Which of P, Q, G, T1 and T2 are needed: two S–S σ bonds and four lone pairs of S₄ as a rhombus with sides of 2.05 Å and an angle of 78° at atoms 1 and 3

S₄, as a rhombus with sides of 2.05 Å and an angle of 78° at atoms 1 and 3. We keep 12 electrons in 8 localized RHF/6-31G* orbitals, and freeze the other 52. Filled in the mean field: 1 = s(S1), 2 = σ(S1–S2), 3 = σ(S2–S3), 4 = p(S2), 5 = p(S1), 6 = p(S3). Empty: 7 = σ*(S1–S2), 8 = σ*(S2–S3).

H = Σ h_pq E_pq + ½ Σ (pq|rs)(E_pq E_rs − δ_qr E_ps), where E_pq = a_p†a_q + b_p†b_q, and a and b annihilate up and down electrons. Our bounds are for this finite model, defined by these rounded integrals, with h_pq = h_qp, (pq|rs) = (qp|rs) = (rs|pq) and all others zero. Repulsion integrals under 6 were replaced by their mean field. All energies are in millihartree.
h11 = −3970, h22 = −4486, h33 = −4163, h44 = −3718, h55 = −3666, h66 = −3108, h77 = −3668, h88 = −3358, h12 = −239, h13 = 56, h17 = −242, h18 = 18, h23 = −112, h27 = 23, h28 = −31, h37 = 81, h38 = −251, h45 = −88, h46 = −88, h56 = 8, h78 = 32
(11|11) = 563, (11|22) = 359, (11|33) = 184, (11|44) = 212, (11|55) = 471, (11|66) = 145, (11|77) = 362, (11|88) = 183, (22|22) = 562, (22|33) = 315, (22|44) = 376, (22|55) = 374, (22|66) = 201, (22|77) = 444, (22|88) = 302, (33|33) = 562, (33|44) = 376, (33|55) = 201, (33|66) = 374, (33|77) = 302, (33|88) = 444, (44|44) = 480, (44|55) = 231, (44|66) = 231, (44|77) = 350, (44|88) = 350, (55|55) = 480, (55|66) = 157, (55|77) = 350, (55|88) = 195, (66|66) = 480, (66|77) = 195, (66|88) = 350, (77|77) = 405, (77|88) = 288, (88|88) = 405
(12|12) = 26, (15|15) = 94, (17|17) = 49, (23|23) = 10, (24|24) = 22, (25|25) = 20, (27|27) = 105, (28|28) = 12, (34|34) = 22, (36|36) = 20, (37|37) = 12, (38|38) = 105, (47|47) = 18, (48|48) = 18, (57|57) = 17, (68|68) = 17, (78|78) = 13
(11|17) = −23, (11|18) = 20, (11|27) = 104, (11|28) = −9, (11|37) = −15, (11|38) = 27, (11|78) = −7, (22|12) = 43, (22|13) = −10, (22|17) = 58, (22|23) = 12, (22|37) = −21, (22|38) = 74, (22|45) = 16, (33|17) = 29, (33|18) = −12, (33|23) = 12, (33|27) = −74, (33|28) = 21, (33|46) = 16, (44|12) = 10, (44|13) = −6, (44|17) = 37, (44|18) = −7, (44|23) = 11, (44|27) = −88, (44|38) = 88, (44|78) = 10, (55|12) = 18, (55|17) = 9, (55|18) = 10, (55|27) = 86, (55|28) = −6, (55|37) = −15, (55|38) = 28, (55|78) = −6, (66|17) = 13, (66|18) = −9, (66|27) = −28, (66|28) = 15, (66|37) = 6, (66|38) = −86, (66|78) = −6, (77|12) = 20, (77|17) = 29, (77|37) = −10, (77|38) = 67, (77|45) = 6, (88|17) = 27, (88|18) = −10, (88|27) = −67, (88|28) = 10, (88|46) = 6
(12|17) = 33, (12|27) = 13, (15|24) = 11, (15|25) = 17, (15|57) = 14, (17|27) = −6, (17|38) = 10, (17|45) = 6, (18|27) = 7, (23|27) = −9, (23|28) = 9, (23|37) = −9, (23|38) = 9, (23|78) = −9, (24|25) = 11, (24|34) = 7, (24|47) = −17, (25|57) = 16, (27|28) = −6, (27|38) = −28, (27|78) = −6, (28|37) = −8, (28|78) = −11, (34|36) = 11, (34|48) = 17, (36|68) = −16, (37|38) = −6, (37|78) = 11, (38|78) = 6

We want the energy E of the lowest singlet to within 0.7. In which order should the standard conditions be added, and which make others redundant? The variational 2-RDM (two-electron reduced density matrix) lower bound, or bootstrap, is a semidefinite program. Its unknowns are the one- and two-body moments (expectation values), and it minimizes ⟨H⟩ under conditions that the true state meets. The moments that it finds, the minimizer, need not be those of any state. They can be taken real, and averaged over spin rotations and the changes of orbitals' signs that leave H unchanged. They obey the sum rules ⟨N⟩ = 12, ⟨E_pq N⟩ = 12⟨E_pq⟩ and ⟨S²⟩ = 0, with ⟨b_p†a_q S₊⟩ = 0 since S₊ = Σ a_p†b_p annihilates a singlet. The usual conditions are ⟨O†O⟩ ≥ 0 for every O that removes two electrons (the P condition), adds two (Q) or moves one (G), and each splits into a singlet and a triplet block by the spin of O. We start with P alone. We leave aside doublet T2, which is by far the largest block. At each step we try several further conditions, and keep the cheapest that meets the target, or else the cheapest that gains at least two thirds as much as the best.

For orbital 1, say, α1 = a1†a1, β1 = b1†b1, α1′ = 1 − α1, n1 = E11, m1 = 2 − n1, S1 is its spin, and z1, s1 and d1 project on zero, single and double occupation. A configuration lists the number of electrons in each orbital. The upper bound comes from a trial state, here the lowest singlet eigenvector, at −26719.927. Its main configurations, with their weights rounded down, are 22222200 97.7%, 20222220 0.83%, 22022202 0.74%, 21122211 0.11%, 02222220 0.11%, 11222220 0.09%. Numbers are computed in floating point unless they are called proved. Proved bounds are rounded outwards. Unproved energies and gains can be off by 1 in their last digit, as we round them so that they add up. Working uses the printed numbers, an expectation value given without working uses the unrounded moments, and a 0 may be a small number rounded.

Step 1. P alone gives −37286.549, which leaves a gap of 10566.622. We show a few of the moments, rounded, in units of 10⁻³. We mostly pick ones that differ a lot from the trial state's, or that a test below depends on.
moment | meaning | trial state | minimizer
m3 | holes in σ(S2–S3) | 17 | −3821
z1 | s(S1) empty | 1 | −3972
m1m3 | holes in s(S1) times holes in σ(S2–S3) | 0 | 36530
S1·S3 | spin correlation of s(S1) and σ(S2–S3) | 0 | −3683
E21 | an electron from s(S1) to σ(S1–S2) | 6 | 2060
E72 | an electron from σ(S1–S2) to σ*(S1–S2) | −3 | 324
E21m1 | an electron from s(S1) to σ(S1–S2), times holes in s(S1) | 1 | 2067
Against the trial state, the minimizer changes the terms of H that move no electrons by −8861.90. Among the others, it saves most on moving an electron from s(S1) to σ(S1–S2) (−981.93), then an electron from σ(S1–S2) to σ*(S1–S2) (−471.18), then an electron from σ(S2–S3) to σ*(S2–S3) (−386.92).
With K = n7 + n8 electrons excited, ⟨K(K − 1)⟩/⟨K⟩ would be 1 for double excitations alone. It is 1.02 in the trial state and 1.58 in the minimizer, whose excitations come in larger bunches.

To find the numbered tests, we scan thousands of simple inequalities at the minimizer, and pick a few that it breaks, favouring short ones with a large estimated gain.

(1) This tests the amplitude for moving an electron from s(S1) to σ(S1–S2) with the Q operators u = a1†b1† and v = a1†b2†.
⟨u†u⟩ = ⟨α1′β1′⟩ = ⟨z1⟩ = −3972, which is already impossible
⟨v†v⟩ = ⟨α1′β2′⟩ = ⟨¼ m1m2 − ⅓ S1·S2⟩ = ¼(−7705) − ⅓(−9) ≈ −1923, which is already impossible
⟨u†v⟩ = ⟨−b2†b1α1′⟩ = ⟨−½ E21m1⟩ = −½(2067) = −1033.5
For O = 2u + v, ⟨O†O⟩ = 4(−3972) + (−1923) + 4(−1033.5) = −21945, which is impossible. The trial state gives 2.2.

(2) This tests a diagonal element of G on s(S1) and σ(S2–S3), with u = b3†a1.
⟨u†u⟩ = ⟨α1β3′⟩ = ⟨½ m3 − ¼ m1m3 + ⅓ S1·S3⟩ = ½(−3821) − ¼(36530) + ⅓(−3683) ≈ −12271, which is impossible. The trial state gives 8.3.

Erdahl's T1 condition is ⟨O†O + OO†⟩ ≥ 0 for any sum O of products of three annihilators. The three-body terms cancel. T2 is like T1, but for products of a creator followed by two annihilators. Doublet or quartet limits O to that spin.
A condition's cost is its number of Lagrange multipliers: one for an equation or inequality, and r(r + 1)/2 for each spin block with r rows, which makes 6304 for P, Q and G. Its least eigenvalue is that of its matrix at the current minimizer, in the moments' units, with a row for each distinct product of operators. Its gain is the rise in the bound when we add it and solve again.
condition | cost | least eigenvalue | gain
singlet Q | 666 | −4941 | 7494.049
triplet Q | 406 | −2000 | 7254.513
singlet G | 2080 | −29703 | 10522.631
triplet G | 2080 | −14851 | 8338.399
doublet T1 | 14196 | −4970 | 7721.027
quartet T1 | 1596 | −2000 | 5067.061
quartet T2 | 25200 | −14852 | 10455.748
We keep triplet Q, and the gap falls to 3312.109.

Step 2.
moment | meaning | trial state | minimizer
m1m5 | holes in s(S1) times holes in p(S1) | 0 | −985
S1·S4 | spin correlation of s(S1) and p(S2) | 0 | −4172
S2·S6 | spin correlation of σ(S1–S2) and p(S3) | 0 | −4122
S3·S5 | spin correlation of σ(S2–S3) and p(S1) | 0 | −4439
E72 | an electron from σ(S1–S2) to σ*(S1–S2) | −3 | 402

(3) This tests a diagonal element of Q on s(S1) and p(S1), with u = a1†b5†.
⟨u†u⟩ = ⟨α1′β5′⟩ = ⟨¼ m1m5 − ⅓ S1·S5⟩ = ¼(−985) − ⅓(739) ≈ −493, which is impossible. The trial state gives 0.

(4) An odd number of electrons in σ(S1–S2) and p(S3) leaves a net spin. With Y = m2 − 2 m3 − m6 − 1 and T = S2 + S6, Y + 2Tz is odd, so its square is at least 1, and averaging over rotations gives 3Y² + 4T² ≥ 3.
⟨Y²⟩ = ⟨1 − m2 + 8 m3 + 3 m6 + 2 z2 + 8 z3 + 2 z6 − 4 m2m3 − 2 m2m6 + 4 m3m6⟩ = 1000 − 90 + 8(2) + 3(0) + 2(−910) + 8(−998) + 2(−1000) − 4(−953) − 2(5496) + 4(−989) = −22014
⟨T²⟩ = ⟨¾ s2 + ¾ s6 + 2 S2·S6⟩ = ¾(1910) + ¾(2000) + 2(−4122) = −5311.5
⟨3Y² + 4T² − 3⟩ = 3(−22014) + 4(−5311.5) − 3000 = −90288, which is impossible. The trial state gives 584.

condition | cost | least eigenvalue | gain
singlet Q | 666 | −1000 | 3288.061
singlet G | 2080 | −3997 | 3288.714
triplet G | 2080 | −2997 | 2300.915
doublet T1 | 14196 | −1000 | 2417.508
quartet T1 | 1596 | 0 | 0.000
quartet T2 | 25200 | −2998 | 3243.056
The last addition has cut the gain of quartet T1 from 5067.061 to 0.000. We keep singlet Q, and the gap falls to 24.048.

Step 3.
moment | meaning | trial state | minimizer
m2n8 | holes in σ(S1–S2) times electrons in σ*(S2–S3) | 2 | 64
m3n7 | holes in σ(S2–S3) times electrons in σ*(S1–S2) | 2 | 75
n7n8 | electrons in σ*(S1–S2) times electrons in σ*(S2–S3) | 2 | 70
E83² | a pair from σ(S2–S3) to σ*(S2–S3) | −172 | −298
E72E83 | electrons from σ(S1–S2) to σ*(S1–S2) and from σ(S2–S3) to σ*(S2–S3) | 60 | 460
⟨K(K − 1)⟩/⟨K⟩ is 2.83, against 1.02 in the trial state.

(5) This tests the amplitude for moving a pair from σ(S2–S3) to σ*(S2–S3) with the T1 operators u = b3a7a8, v = a2a8b8 and w = a2a3b3, writing (u,v) for ⟨u†v + vu†⟩.
(u,u) = ⟨β3α7α8 + β3′α7′α8′⟩ = ⟨½ m3 − ¼ m3n7 − ¼ m3n8 + ¼ n7n8 − ⅓ S3·S7 − ⅓ S3·S8 + ⅓ S7·S8⟩ = ½(38) − ¼(75) − ¼(75) + ¼(70) − ⅓(0) − ⅓(0) + ⅓(5) ≈ 0.7
(v,v) = ⟨α2α8β8 + α2′α8′β8′⟩ = ⟨½ m2 + d8 − ½ m2n8⟩ = ½(32) + 26 − ½(64) = 10
(w,w) = ⟨α2α3β3 + α2′α3′β3′⟩ = ⟨1 − ½ m2 − m3 + z3 + ½ m2m3⟩ = 1000 − ½(32) − 38 + 23 + ½(55) = 996.5
(u,v) = ⟨a2†b8†b3a7⟩ = ⟨⅙ E23E87 + ⅓ E83E27⟩ = ⅙(0) + ⅓(0) = 0
(u,w) = ⟨a7†a8†a3a2⟩ = ⟨⅙ E72E83 − ⅙ E82E73⟩ = ⅙(460) − ⅙(−282) ≈ 124
(v,w) = ⟨a8†b8†b3a3⟩ = ⟨½ E83²⟩ = ½(−298) = −149
For O = 6u − 5v − w, (O,O) = 36(0.7) + 25(10) + 996.5 − 60(0) − 12(124) + 10(−149) ≈ −1706, which is impossible. The trial state gives 573.

(6) This tests the amplitude for moving a pair from σ(S2–S3) to σ*(S2–S3) with the T2 operators u = b2†a2b7, v = b3†a2b8 and w = a8†a2a3.
(u,u) = ⟨α2β2′β7 + α2′β2β7′⟩ = ⟨½ m2 − z2 − ⅔ S2·S7⟩ = ½(32) − 18 − ⅔(0) = −2, which is already impossible
(v,v) = ⟨α2β3′β8 + α2′β3β8′⟩ = ⟨½ m2 − ¼ m2m3 − ¼ m2n8 + ¼ m3n8 + ⅓ S2·S3 − ⅓ S2·S8 − ⅓ S3·S8⟩ = ½(32) − ¼(55) − ¼(64) + ¼(75) + ⅓(5) − ⅓(0) − ⅓(0) ≈ 6.7
(w,w) = ⟨α2α3α8′ + α2′α3′α8⟩ = ⟨1 − ½ m2 − ½ m3 − ½ n8 + ¼ m2m3 + ¼ m2n8 + ¼ m3n8 + ⅓ S2·S3 − ⅓ S2·S8 − ⅓ S3·S8⟩ = 1000 − ½(32) − ½(38) − ½(43) + ¼(55) + ¼(64) + ¼(75) + ⅓(5) − ⅓(0) − ⅓(0) ≈ 994
(u,v) = ⟨−b2†b8†b7b3⟩ = ⟨−⅙ E23E87 + ⅙ E83E27⟩ = −⅙(0) + ⅙(0) = 0
(u,w) = ⟨a8†b7†b2a3⟩ = ⟨⅓ E72E83 + ⅙ E82E73⟩ = ⅓(460) + ⅙(−282) ≈ 106
(v,w) = ⟨a8†b8†b3a3⟩ = ⟨½ E83²⟩ = ½(−298) = −149
For O = 6u − 6v − w, (O,O) = 36(−2) + 36(6.7) + 994 − 72(0) − 12(106) + 12(−149) ≈ −1897, which is impossible. The trial state gives 629.

condition | cost | least eigenvalue | gain
singlet G | 2080 | −127 | 21.441
triplet G | 2080 | −10 | 1.835
doublet T1 | 14196 | −51 | 15.635
quartet T1 | 1596 | 0 | 0.000
quartet T2 | 25200 | −53 | 22.041
We keep singlet G, and the gap falls to 2.607.

Step 4. The unit is now 10⁻⁴.
moment | meaning | trial state | minimizer
d7 | σ*(S1–S2) doubly occupied | 119 | 135
m2n8 | holes in σ(S1–S2) times electrons in σ*(S2–S3) | 22 | 246
m3n7 | holes in σ(S2–S3) times electrons in σ*(S1–S2) | 24 | 255
n7n8 | electrons in σ*(S1–S2) times electrons in σ*(S2–S3) | 22 | 274
E83² | a pair from σ(S2–S3) to σ*(S2–S3) | −1725 | −1919
Against the trial state, the minimizer changes the terms of H that move no electrons by +3.27. Among the others, it saves most on moving a pair from σ(S2–S3) to σ*(S2–S3) (−2.03), then two electrons from σ(S1–S2) and σ(S2–S3) to σ*(S1–S2) and σ*(S2–S3) (−1.29), then a pair from σ(S1–S2) to σ*(S1–S2) (−1.19).
⟨K(K − 1)⟩/⟨K⟩ is 2.12, against 1.02 in the trial state.

(7) This tests the amplitude for moving a pair from σ(S1–S2) to σ*(S1–S2) with the T2 operators u = b7†b3a7, v = b7†a2b8 and w = b2†a7b8.
(u,u) = ⟨β3α7β7′ + β3′α7′β7⟩ = ⟨½ n7 − d7 − ⅔ S3·S7⟩ = −21, which is already impossible
(v,v) = ⟨α2β7′β8 + α2′β7β8′⟩ = ⟨½ n8 + ¼ m2n7 − ¼ m2n8 − ¼ n7n8 + ⅓ S2·S7 − ⅓ S2·S8 − ⅓ S7·S8⟩ = 72
(w,w) = ⟨β2′α7β8 + β2α7′β8′⟩ = ⟨1 − ½ m2 − ½ n7 − ½ n8 + ¼ m2n7 + ¼ m2n8 + ¼ n7n8 + ⅓ S2·S7 − ⅓ S2·S8 − ⅓ S7·S8⟩ = 9865
(u,v) = ⟨−a2†b8†b3a7⟩ = ⟨−⅙ E23E87 − ⅓ E83E27⟩ = 20
(u,w) = ⟨b7†b8†b3b2⟩ = ⟨⅙ E72E83 − ⅙ E82E73⟩ = −72
(v,w) = ⟨−a7†b7†b2a2⟩ = ⟨−½ E72²⟩ = 966
For O = 12u − 11v + w, (O,O) = 144(−21) + 121(72) + 9865 − 264(20) + 24(−72) − 22(966) = −12707, which is impossible. The trial state gives 9766.

(8) An odd number of electrons in σ(S2–S3) leaves a net spin. With Y = m3 − 1 and T = S3 − 2 S7, Y + 2Tz is odd, so 3Y² + 4T² ≥ 3.
⟨Y²⟩ = ⟨1 − m3 + 2 z3⟩ = 10000 − 189 + 2(94) = 9999
⟨T²⟩ = ⟨¾ s3 + 3 s7 − 4 S3·S7⟩ = ¾(2) + 3(−5) − 4(28) = −125.5
⟨3Y² + 4T² − 3⟩ = 3(9999) + 4(−125.5) − 30000 = −505, which is impossible. The trial state gives 160.

condition | cost | least eigenvalue | gain
triplet G | 2080 | −96 | 1.602
doublet T1 | 14196 | −77 | 1.326
quartet T1 | 1596 | 3.6 | 0.000
quartet T2 | 25200 | −97 | 2.440
We keep quartet T2, and the gap falls to 0.167.

That meets the target. Have later blocks made earlier ones redundant? We try without each, as long as one of P, Q and G stays whole to keep the moments bounded.
without | cost saved | gap
singlet P | 666 | 0.360
triplet P | 406 | 0.167
triplet Q | 406 | 0.347
singlet Q | 666 | 1.846
singlet G | 2080 | 2.007
quartet T2 | 25200 | 2.607
We drop singlet P, the most costly that the target can spare.

without | cost saved | gap
triplet P | 406 | 0.360
singlet G | 2080 | 2.420
quartet T2 | 25200 | 3.752
We drop triplet P.

without | cost saved | gap
singlet G | 2080 | 2.420
quartet T2 | 25200 | 3.752
The target needs each of these.

T2′ extends T2 by letting each of its two squares add its own single annihilators, on any of the same orbitals, to O.
We are left with triplet Q, singlet Q, singlet G and quartet T2, which cost 28352 and leave 0.360. For comparison, P, Q and G leave 1.005, and all nine blocks leave 0.112. Adding all of T2′ to those, at a cost of 164856, would leave 0.007.

For the conditions that we kept, the Lagrange multipliers write H as a constant plus terms with nonnegative expectation values (a sum-of-squares certificate, too long to print). Rounding them and the trial state, checking in exact arithmetic and rounding the result outwards proves −26720.287 ≤ E ≤ −26719.926.
Evaluating the certificate in the trial state shows where the remaining gap is, rounded so as to add up: 0.007 in triplet Q, 0.032 in singlet Q, 0.162 in singlet G and 0.159 in quartet T2.